The vorticity at which a superconducting disc nucleates in a non-uniform field

The linearized Ginzburg–Landau operator H = (−i∇ − A)² − 6r² acts on the continuum disc r < 1, with ∂ψ/∂r = 0 at r = 1. The field is B = 10 − 4r², so A_φ = 5r − r³. Which angular factor e^(imφ) has the lowest level E, and what is E?

Bounds are rounded outwards (lower ones down, upper ones up). Gaps come from the printed numbers.

The enclosed flux is Φ = 5r² − r⁴ quanta, and sector m has the potential (m − Φ)²/r² − 6r². Since 0 ≤ Φ ≤ 4, any m < 0 or m > 4 has a higher potential everywhere than the nearer of those two, and can't be lowest. Put x = r² and write the radial function as r^|m| f(x). For f > 0 obeying the boundary conditions, a sector's lowest level lies within the range of Hf/f (Barta). When its numerator and denominator are expanded in x^j(1 − x)^(n − j), with n the larger degree, Hf/f is a weighted mean of the ratios of their coefficients. Numerical solutions suggest separating the sectors at 0.17.

m = 2: Hf = −4x f″ − 12f′ − (20 − 23x + 10x² − x³)f, with f′(1) = −f(1).
  f = 63 − 104x + 107x² − 78x³ + 40x⁴ − 13x⁵ + 2x⁶, f′ = −104 + 214x − 234x² + 160x³ − 65x⁴ + 12x⁵,
  Hf/f = (−12 + 105x − 482x² + 1284x³ − 1948x⁴ + 1683x⁵ − 817x⁶ + 216x⁷ − 33x⁸ + 2x⁹)/(63 − 104x + 107x² − 78x³ + 40x⁴ − 13x⁵ + 2x⁶).
The ratios are −12/63 ≈ −0.19, −3/463 ≈ −0.01, −74/1543 ≈ −0.05, −158/3051 ≈ −0.05, 2/3933 ≈ 5e-4, 171/3420 ≈ 0.05, 117/2003 ≈ 0.06, 29/761 ≈ 0.04, 2/170 ≈ 0.01, −2/17 ≈ −0.12, all below 0.17.

m = 0: Hf = −4x f″ − 4f′ + (19x − 10x² + x³)f, with f′(1) = 0.
  f = 2 − 2x + x², f′ = −2 + 2x,
  Hf/f = (8 + 22x − 58x² + 41x³ − 12x⁴ + x⁵)/(2 − 2x + x²).
The ratios are 8/2 ≈ 4.00, 62/8 ≈ 7.75, 110/13 ≈ 8.46, 79/11 ≈ 7.18, 24/5 ≈ 4.80, 2/1 ≈ 2.00, all above 0.17.

m = 1: Hf = −4x f″ − 8f′ − (10 − 21x + 10x² − x³)f, with f′(1) = −½f(1).
  f = 10 − 13x + 10x² − 3x³, f′ = −13 + 20x − 9x²,
  Hf/f = (4 + 100x − 329x² + 380x³ − 176x⁴ + 40x⁵ − 3x⁶)/(10 − 13x + 10x² − 3x³).
The ratios are 4/10 ≈ 0.40, 124/47 ≈ 2.64, 231/95 ≈ 2.43, 144/107 ≈ 1.35, 50/71 ≈ 0.70, 36/26 ≈ 1.38, 16/4 ≈ 4.00, all above 0.17.

m = 3: Hf = −4x f″ − 16f′ − (30 − 25x + 10x² − x³)f, with f′(1) = −(3/2)f(1).
  f = 53 − 100x + 106x² − 78x³ + 40x⁴ − 13x⁵ + 2x⁶, f′ = −100 + 212x − 234x² + 160x³ − 65x⁴ + 12x⁵,
  Hf/f = (10 + 85x − 594x² + 1563x³ − 2230x⁴ + 1844x⁵ − 863x⁶ + 220x⁷ − 33x⁸ + 2x⁹)/(53 − 100x + 106x² − 78x³ + 40x⁴ − 13x⁵ + 2x⁶).
The ratios are 10/53 ≈ 0.19, 175/377 ≈ 0.46, 446/1214 ≈ 0.37, 625/2316 ≈ 0.27, 694/2876 ≈ 0.24, 559/2405 ≈ 0.23, 283/1352 ≈ 0.21, 106/492 ≈ 0.22, 34/105 ≈ 0.32, 4/10 ≈ 0.40, all above 0.17.

m = 4: Hf = −4x f″ − 20f′ − (40 − 27x + 10x² − x³)f, with f′(1) = −2f(1).
  f = 8 − 17x + 17x² − 9x³ + 2x⁴, f′ = −17 + 34x − 27x² + 8x³,
  Hf/f = (20 + 80x − 463x² + 741x³ − 510x⁴ + 161x⁵ − 29x⁶ + 2x⁷)/(8 − 17x + 17x² − 9x³ + 2x⁴).
The ratios are 20/8 ≈ 2.50, 220/39 ≈ 5.64, 437/83 ≈ 5.27, 326/101 ≈ 3.23, 124/76 ≈ 1.63, 67/35 ≈ 1.91, 32/9 ≈ 3.56, 2/1 ≈ 2.00, all above 0.17.

So the ground state has m = 2. Polynomials fitted to flatten Hf/f about the numerical energies, checked exactly, for it and for m = 3, which lies about 0.294 higher:
degree | E ≥ | E ≤ | m = 3 level ≥ | ≤ | E's gap/splitting | seconds
3 | −1.5 | 1.2 | −2.2 | 2.1 | 9.2 | 0.01
4 | −0.27 | 0.23 | −0.14 | 0.66 | 1.7 | 0.02
6 | −0.015 | −0.003 | 0.276 | 0.294 | 0.041 | 0.02
8 | −0.00894 | −0.00879 | 0.28529 | 0.28551 | 5.1e-4 | 0.03
11 | −0.00886706 | −0.00886694 | 0.28540042 | 0.28540059 | 4.1e-7 | 0.05

The candidate sectors' lowest levels are about 5.770 (m = 0), 1.906 (m = 1), −0.009 (m = 2), 0.285 (m = 3) and 2.820 (m = 4). The commutator bound H ≥ B − 6r² would claim 0, which is false here: it omits a boundary term.

The lowest sector as B is scaled:
factor | m | lower | upper
0.3 | 0 | −2.2550 | −2.2549
0.55 | 1 | −1.6974 | −1.6973
0.85 | 2 | −0.6752 | −0.6751
1 | 2 | −0.0089 | −0.0088
1.1 | 3 | 0.3054 | 0.3055